Two spinless fermions in a lattice of five wells, in one dimension

Two spinless fermions (ħ = m = 1) move in the continuum between hard walls at x = ±10, in the potential v(x) = −0.25 cos(πx/2). They have the Gaussian repulsion w(r) = 0.5 exp(−4r²). E is the lowest level, and E′ the second level.

Bounds, including those on one-particle levels and Onsager's cost, are rounded outwards (lower ones down, upper ones up). Gaps come from the printed numbers.

The lowest one-particle levels are:
orbital | free wavenumber | energy to first order in v | certified at least
1 | (1/20)π | 0.012337 + 0 | −0.013537
2 | (1/10)π | 0.049348 + 0 | 0.020030
3 | (3/20)π | 0.111033 + 0 | 0.073575
4 | (1/5)π | 0.197392 + 0 | 0.138522
Dropping w gives E ≥ −0.013537 + 0.020030 = 0.006493.

Onsager: w is positive definite, so the two particles with countercharges 0.2 and 0.2 at −4 and 4 have energy ≥ 0, self-terms included. In place of their repulsion, v gains 0.2w(|x + 4|) + 0.2w(|x − 4|), at a cost of ½(2 + 0.2² + 0.2²)w(0) + 0.04w(8) ≤ 0.521. The new levels give E ≥ 0 + 0.039 − 0.521 = −0.482, worse than dropping w.

A preliminary trial state gives E ≤ 0.01. Bazley's inequality w ≥ P[P(w + c)⁻¹P]⁻¹P − c holds for any projection P and shift c > 0. If P keeps the orbital products with energy under the cutoff 0.01 + c, all others stay at or above 0.01, and a finite matrix gives the bound. For the orbitals (1,2) alone, ⟨w⟩ ≈ 0.0239 − 0.0238 ≈ 0.0001 would become 1/19.98 − 0.05 ≈ 5×10⁻⁵ at c = 0.05. The cutoff 0.06 keeps one state and gives 0.006. The final trial state's main configurations in the first eight orbitals have these uncertified weights.
orbitals | energy | in that matrix's lowest state | in the final trial state
(1,2) | −0.013537 + 0.020030 = 0.006493 | 1.0000 | 1.0000
all others | – | under 0.0005 | under 0.0005

Rayleigh–Ritz gives upper bounds, and gaps are relative to w's effect, 0.000141.
c | cutoff | states | lower | upper | gap | time
0.05 | 0.06 | 1 | 0.006540 | 0.006636 | 68% | 20 ms
0.1 | 0.11 | 3 | 0.006558 | 0.006635 | 55% | 20 ms
0.3 | 0.31 | 9 | 0.006589 | 0.006635 | 33% | 30 ms
1 | 1.01 | 26 | 0.006614 | 0.006634 | 14% | 30 ms
At the fixed cutoff 0.31, c = 0.015 gives 0.006517, c = 0.15 gives 0.006570, c = 0.3 gives 0.006589 and c = 0.33 gives only the omitted states' 0.31 − 0.33 = −0.02. Altogether 0.006614 ≤ E ≤ 0.006634.

The same method encloses the other states.
state | bound without w | main orbitals and weight | lower | upper | minus E
second level | 0.060038 | (1,3), over 99% | 0.060289 | 0.060302 | [0.053655, 0.053688]
third level | 0.093605 | (2,3), over 99% | 0.093907 | 0.093922 | [0.087273, 0.087308]

Other repulsions give:
w | E | E′ − E
0.05 exp(−4r²) | [0.00650, 0.00651] | [0.05355, 0.05357]
0.125 exp(−4r²) | [0.00652, 0.00653] | [0.05357, 0.05359]
0.25 exp(−4r²) | [0.00656, 0.00657] | [0.05360, 0.05362]
0.75 exp(−4r²) | [0.00669, 0.00670] | [0.05371, 0.05373]